Weighted clusters for the SU(3) Heisenberg model on the frustrated bilayer triangular lattice, J = (1, 1, 1)

SU(3) spins, each with three colours, sit on the infinite frustrated bilayer triangular lattice. Its 2D cell has two sites (A1, A2), and A1(1,0) is A1 shifted by (1,0) cells. Each cell's 13 bonds form three symmetry classes:
class 1, J₁ = 1: A1–A1(1,0), A1–A1(0,1), A1–A1(1,−1), A2–A2(1,0), A2–A2(0,1), A2–A2(1,−1) (in a layer, making separate nets)
class 2, J₂ = 1: A1–A2 (rungs, making dimers)
class 3, J₃ = 1: A1–A2(1,0), A1–A2(−1,0), A1–A2(0,1), A1–A2(0,−1), A1–A2(1,−1), A1–A2(−1,1) (diagonals between the layers, making a connected net)
H = Σ J Pᵢⱼ counts each bond once. Pᵢⱼ swaps two sites' colours. Bound the ground-state energy per site, e.

Bounds are rounded outwards (lower ones down, upper ones up), and a tiny safety margin can shift even round values. Unless stated otherwise, gaps and percentages come from the printed numbers.

Let p₁, p₂, p₃ be the means of ⟨P⟩ over each class. Then e = 3p₁ + 0.5 p₂ + 3p₃. The contents of Young diagrams with at most three rows show 6p₁ + p₂ + 6p₃ ≥ −2 on a 13-arm star. Multiplying by 0.5 gives e ≥ −1.0000.

Any state bounds e from above. These repeat a unit along the given cell vectors, perhaps with commuting or disjoint gates on top, so that interval arithmetic can evaluate them on the infinite lattice.
optimized unit | repeated by | e ≤
six unentangled spins | (1,1) (1,−2) | 0.5 + 10⁻⁶
one 10-site and one 8-site cluster | (4,−5) (1,1) | 0.2228
one 10-site and one 8-site cluster joined by six 3-site gates | (4,−5) (1,1) | 0.1157

For Anderson's cluster bound, spread one cell's total couplings, 6 for p₁, 1 for p₂ and 6 for p₃, over the matching terms in a cluster, to make an operator W. Averaged over its symmetry copies, ⟨W⟩ = 2e in the ground state, so e ≥ λ/2 for its lowest eigenvalue λ. The weights can be tuned, and other terms added with weights that cancel over equivalent places, since neither changes that average. These are five of 38 clusters tried with tuned weights, each the best trade-off of bound and simplicity in its size range, except II, picked as a weaker contrast:
I, a tetrahedron with one of its 20 neighbours: A1, A2, A2(1,0), A2(0,1), A1(1,1)
II, a 6-site simplex: A1, A2, A1(1,0), A1(0,1), A2(1,0), A2(0,1)
III, A1 with six of its 13 neighbours: A1, A1(−1,0), A2, A1(0,−1), A1(−1,1), A2(0,−1), A2(−1,1)
IV, A1 with eight of its 13 neighbours: A1, A1(−1,0), A2, A2(−1,0), A1(0,−1), A1(−1,1), A2(0,−1), A2(−1,1), A1(1,0)
V, a tetrahedron with seven of its 16 neighbours: A1, A2, A1(1,0), A2(1,0), A1(−1,0), A1(0,1), A1(1,−1), A2(0,1), A2(1,−1), A2(0,−1), A2(−1,1)

The table has certified lower bounds on e, with the number of free weights in brackets. The gap is from a row's best bound to the best trial state's energy, relative to 2.0510, that state's depth below the infinite-temperature energy 13/6.
cluster | sites | bonds by class | equal weights | tuned weights | added pair terms | added three-site terms | gap | seconds
I | 5 | 3+1+4 | −2.2879 | −2.2053 (2) | none free | −2.2053 (3) | 113% | 0.1
II | 6 | 6+3+6 | −2.5001 | none free | none free | none free | 128% | <0.1
III | 7 | 7+3+7 | −1.5477 | −1.2501 (7) | −1.2501 (8) | −1.0790 (22) | 58% | 0.4
IV | 9 | 11+4+11 | −1.1364 | −1.0651 (14) | −0.9607 (17) | −0.8193 (52) | 46% | 2
V | 11 | 15+4+17 | −0.9853 | −0.8213 (19) | −0.8078 (27) | not run | 45% | 15
On V, tuned weights close 15% of the gap from −0.9853 and added pair terms 1.2%. The 5 sites of I beat the 6 of II by 0.2948.

Number the sites of IV from 1 to 9. Each row's terms share its weight evenly.
for | terms | equal weight | mean in a ground state of that W | tuned weight
p₁ | 1–2 | 6/11 | −0.406 | 0.271
p₁ | 1–5, 1–6 | 12/11 | −0.234 | 1.57
p₁ | 1–9 | 6/11 | −0.250 | 0.221
p₁ | 2–5, 2–6 | 12/11 | −0.250 | 1.049
p₁ | 3–4 | 6/11 | −0.406 | 0.27
p₁ | 3–7, 3–8 | 12/11 | −0.234 | 1.57
p₁ | 4–7, 4–8 | 12/11 | −0.250 | 1.049
p₂ | 1–3 | 0.25 | 1.000 | 0.495
p₂ | 2–4 | 0.25 | 1.000 | 0.066
p₂ | 5–7, 6–8 | 0.5 | 1.000 | 0.439
p₃ | 1–4 | 6/11 | −0.406 | 0.27
p₃ | 1–7, 1–8 | 12/11 | −0.234 | 1.57
p₃ | 2–3 | 6/11 | −0.406 | 0.271
p₃ | 2–7, 2–8 | 12/11 | −0.250 | 1.049
p₃ | 3–5, 3–6 | 12/11 | −0.234 | 1.57
p₃ | 3–9 | 6/11 | −0.250 | 0.221
p₃ | 4–5, 4–6 | 12/11 | −0.250 | 1.049
Equal weights let p₃ be −0.406 on 1–4 but −0.234 on the equivalent 1–7. Tuning gives these two terms the weights 0.27 and 0.79, and both means become −0.250 in a mixture of the tuned W's lowest states. For the Young diagrams [4,3,2], [3,3,3], [5,2,2], [5,3,1], [4,4,1], W's lowest levels are −2.1307, −2.1305, −2.1297, −1.9885, −1.8470, and no other sector goes below the least of them. With these rounded weights, interval Cholesky factorization proves W ≥ −2.1307, so e ≥ −1.0654. The table's −1.0651 comes from a separate certificate, with the weights tuned to seven decimals.

That optimum still tells apart operators that the lattice makes equivalent. Added terms equalize the sets (a) and (b) in turn.
set | added terms | mean just before its turn | weight
(a) | P on 5–6 | 0.934 | 0.1924
(a) | P on 5–9, 6–9 | −0.186 | −0.3849
(a) | P on 7–8 | 0.934 | 0.1925
(b) | P on 5–8, 6–7 | 0.976 | 0.3849
(b) | P on 7–9, 8–9 | 0.630 | −0.3849
The 17 earlier weights are now 0.303, 1.3532, 0.6354, 1.0261, 0.303, 1.3532, 1.0261, 0.4405, 0.1746, 0.3849, 0.303, 1.3532, 0.303, 1.0261, 1.3532, 0.6354, 1.0261. With this rounding, W ≥ −1.9216, so e ≥ −0.9608, a gain of 0.1046. With unrounded weights, the two steps bring 62% and 38% of the gain. The table's −0.9607 comes from a separate certificate, with the weights tuned to seven decimals.

The best lower bound is the table's entry for V with added pair terms, whose certificate isn't printed. So −0.8078 ≤ e ≤ 0.1157, which is 0.3843 to 1.3078 below the unentangled state's 0.5.
uncertified mean | optimum of cluster V | best trial state | difference × coefficient in e
p₁ | −0.2128 | −0.0503 | 0.4875
p₂ | 0.9399 | 0.9549 | 0.0075
p₃ | −0.2131 | −0.0703 | 0.4284
The last column adds up to 0.9234, which differs from cluster V's gap of 0.9235 owing to rounding.

Retuning cluster IV, without added terms, at other values of J₂ gives these bounds, beside its uncertified means:
J₂ | e ≥ | p₁ | p₂ | p₃
0.25 | −1.3912 | −0.25 | 0.87 | −0.25
0.5 | −1.2824 | −0.25 | 0.87 | −0.25
0.75 | −1.1737 | −0.25 | 0.87 | −0.25
1.25 | −0.9567 | −0.25 | 0.87 | −0.25
1.5 | −0.8485 | −0.25 | 0.86 | −0.25
2 | −0.6535 | −0.21 | 0.63 | −0.21